A Jastrow factor for the transverse-field Ising model on a tree of five sites

Each site has a spin ½ with Pauli matrices X, Y, Z, and a string is a product of these. Enclose the lowest eigenvalue E₀ of
  (a) H = −2Z₁Z₂ − 2Z₂Z₃ − 3Z₂Z₄ − 3Z₄Z₅ − 4X₁ − 4X₂ − 4X₃ − 5X₄ − 2X₅
  (b) H = Z₁Z₂ + Z₂Z₃ + Z₂Z₄ + Z₄Z₅ − 5X₁ − 5X₂ − 5X₃ − 5X₄ − 5X₅
  (c) H = −3Z₁Z₂ − 3Z₂Z₃ − 3Z₂Z₄ − 3Z₄Z₅ − X₁ − 4X₂ − X₃ − 2X₄ − X₅

Bounds are rounded outwards (lower ones down, upper ones up). Percentages come from the rounded numbers as printed.

(a) Call a bond broken if its ZZ term is positive, and let ψ be the product of a factor x for each broken bond. No off-diagonal element of H is positive, so the least value of Hψ/ψ is a lower bound (Barta). Flipping a spin multiplies ψ by x for each of its bonds that breaks, and by 1/x for each that heals. Divide the size of each ZZ coupling into shares for its first and second site. Then Hψ/ψ is a sum over sites of a field term, the coefficient of X times those factors, and a bond term, the shares of the broken bonds minus those of the others. Each site can be minimized separately. Take
bond | x | shares of its two sites
1–2 | 3/4 | 1, 1
2–3 | 3/4 | 1, 1
2–4 | 4/5 | 3/2, 3/2
4–5 | 3/5 | 2, 1
Each line names a site's bonds, and gives its field term plus its bond term for every pattern, in binary order with 1 for broken (00, 01, 10, 11 for two bonds):
  sites 1 (1–2) and 3 (2–3), x = (3/4), shares (1): −3 − 1, −16/3 + 1; least −13/3
  site 2 (1–2, 2–3, 2–4), x = (3/4, 3/4, 4/5), shares (1, 1, 3/2): −9/5 − 7/2, −45/16 − 1/2, −16/5 − 3/2, −5 + 3/2, −16/5 − 3/2, −5 + 3/2, −256/45 + 1/2, −80/9 + 7/2; least −97/18
  site 4 (2–4, 4–5), x = (4/5, 3/5), shares (3/2, 2): −12/5 − 7/2, −20/3 + 1/2, −15/4 − 1/2, −125/12 + 7/2; least −83/12
  site 5 (4–5), x = (3/5), shares (1): −6/5 − 1, −10/3 + 1; least −7/3
So E₀ ≥ −13/3 − 97/18 − 13/3 − 83/12 − 7/3 = −839/36 ≥ −23.3056.

For an upper bound, start from the state with X₁ = X₂ = X₃ = X₄ = X₅ = 1. With c = cos θ and s = sin θ, U = exp(iθG/2) has U†PU = cP + i·sPG if P anticommutes with G. Apply U in turn for
  G = Y₄Z₅, c₁ = 12/13, s₁ = 5/13
  G = Y₂Z₄, c₂ = 12/13, s₂ = 5/13
  G = Z₂Y₃, c₃ = 24/25, s₃ = 7/25
  G = Y₁Z₂, c₄ = 24/25, s₄ = 7/25
Only products of the fixed strings have nonzero means in the starting state, so ⟨Z₁Z₂⟩ = s₄ = 7/25, ⟨Z₂Z₃⟩ = s₃ = 7/25, ⟨Z₂Z₄⟩ = s₂ = 5/13, ⟨Z₄Z₅⟩ = s₁ = 5/13, ⟨X₁⟩ = c₄ = 24/25, ⟨X₂⟩ = c₂c₃c₄ = 6912/8125, ⟨X₃⟩ = c₃ = 24/25, ⟨X₄⟩ = c₁c₂ = 144/169, ⟨X₅⟩ = c₁ = 12/13. This gives ⟨H⟩ = −2·(7/25) − 2·(7/25) − 3·(5/13) − 3·(5/13) − 4·(24/25) − 4·(6912/8125) − 4·(24/25) − 5·(144/169) − 2·(12/13) ≤ −20.6170.

Hence −23.3056 ≤ E₀ ≤ −20.6170, a gap of 13% of the trial energy's depth below the spectrum's mean (at 0). Numerically (uncertified) E₀ ≈ −20.6922, so the lower bound has 97% of the slack.

(b) Take
bond | x | shares of its two sites
1–2 | 7/8 | 1/2, 1/2
2–3 | 7/8 | 1/2, 1/2
2–4 | 7/8 | 1/2, 1/2
4–5 | 7/8 | 1/2, 1/2
The site terms are
  sites 1 (1–2), 3 (2–3) and 5 (4–5), x = (7/8), shares (1/2): −35/8 − 1/2, −40/7 + 1/2; least −73/14
  site 2 (1–2, 2–3, 2–4), x = (7/8, 7/8, 7/8), shares (1/2, 1/2, 1/2): −1715/512 − 3/2, −35/8 − 1/2, −35/8 − 1/2, −40/7 + 1/2, −35/8 − 1/2, −40/7 + 1/2, −40/7 + 1/2, −2560/343 + 3/2; least −4091/686
  site 4 (2–4, 4–5), x = (7/8, 7/8), shares (1/2, 1/2): −245/64 − 1, −5, −5, −320/49 + 1; least −271/49
So E₀ ≥ −73/14 − 4091/686 − 73/14 − 271/49 − 73/14 = −9308/343 ≥ −27.1371.

For an upper bound, take the state with X₁ = X₂ = X₃ = X₄ = X₅ = 1. Only products of the fixed strings have nonzero means, so ⟨Z₁Z₂⟩ = ⟨Z₂Z₃⟩ = ⟨Z₂Z₄⟩ = ⟨Z₄Z₅⟩ = 0. This gives ⟨H⟩ = −5 − 5 − 5 − 5 − 5 = −25.

Hence −27.1371 ≤ E₀ ≤ −25, a gap of 8.5% of the trial energy's depth below the spectrum's mean (at 0). Numerically E₀ ≈ −25.2005, so the lower bound has 91% of the slack.

(c) Take
bond | x | shares of its two sites
1–2 | 3/5 | 3/4, 9/4
2–3 | 3/5 | 9/4, 3/4
2–4 | 4/5 | 2, 1
4–5 | 2/5 | 2, 1
The site terms are
  sites 1 (1–2) and 3 (2–3), x = (3/5), shares (3/4): −3/5 − 3/4, −5/3 + 3/4; least −27/20
  site 2 (1–2, 2–3, 2–4), x = (3/5, 3/5, 4/5), shares (9/4, 9/4, 2): −144/125 − 13/2, −9/5 − 5/2, −16/5 − 2, −5 + 2, −16/5 − 2, −5 + 2, −80/9 + 5/2, −125/9 + 13/2; least −1913/250
  site 4 (2–4, 4–5), x = (4/5, 2/5), shares (1, 2): −16/25 − 3, −4 + 1, −1 − 1, −25/4 + 3; least −91/25
  site 5 (4–5), x = (2/5), shares (1): −2/5 − 1, −5/2 + 1; least −3/2
So E₀ ≥ −27/20 − 1913/250 − 27/20 − 91/25 − 3/2 = −15.492.

For an upper bound, take these blocks side by side (unnormalized, with Z = 1 on ↑):
  5|↑⟩ + |↓⟩ on site 1, with ⟨X₁⟩ = 5/13, ⟨Z₁⟩ = 12/13
  4|↑⟩ + |↓⟩ on site 2, with ⟨X₂⟩ = 8/17, ⟨Z₂⟩ = 15/17
  5|↑⟩ + |↓⟩ on site 3, with ⟨X₃⟩ = 5/13, ⟨Z₃⟩ = 12/13
  5|↑⟩ + |↓⟩ on site 4, with ⟨X₄⟩ = 5/13, ⟨Z₄⟩ = 12/13
  5|↑⟩ + |↓⟩ on site 5, with ⟨X₅⟩ = 5/13, ⟨Z₅⟩ = 12/13
A term's mean is the product of its parts' means in the blocks. This gives ⟨H⟩ = −3·(12/13)·(15/17) − 3·(15/17)·(12/13) − 3·(15/17)·(12/13) − 3·(12/13)·(12/13) − 5/13 − 4·(8/17) − 5/13 − 2·(5/13) − 5/13 ≤ −13.6919.

Hence −15.492 ≤ E₀ ≤ −13.6919, a gap of 13% of the trial energy's depth below the spectrum's mean (at 0). Numerically E₀ ≈ −13.8708, so the lower bound has 90% of the slack.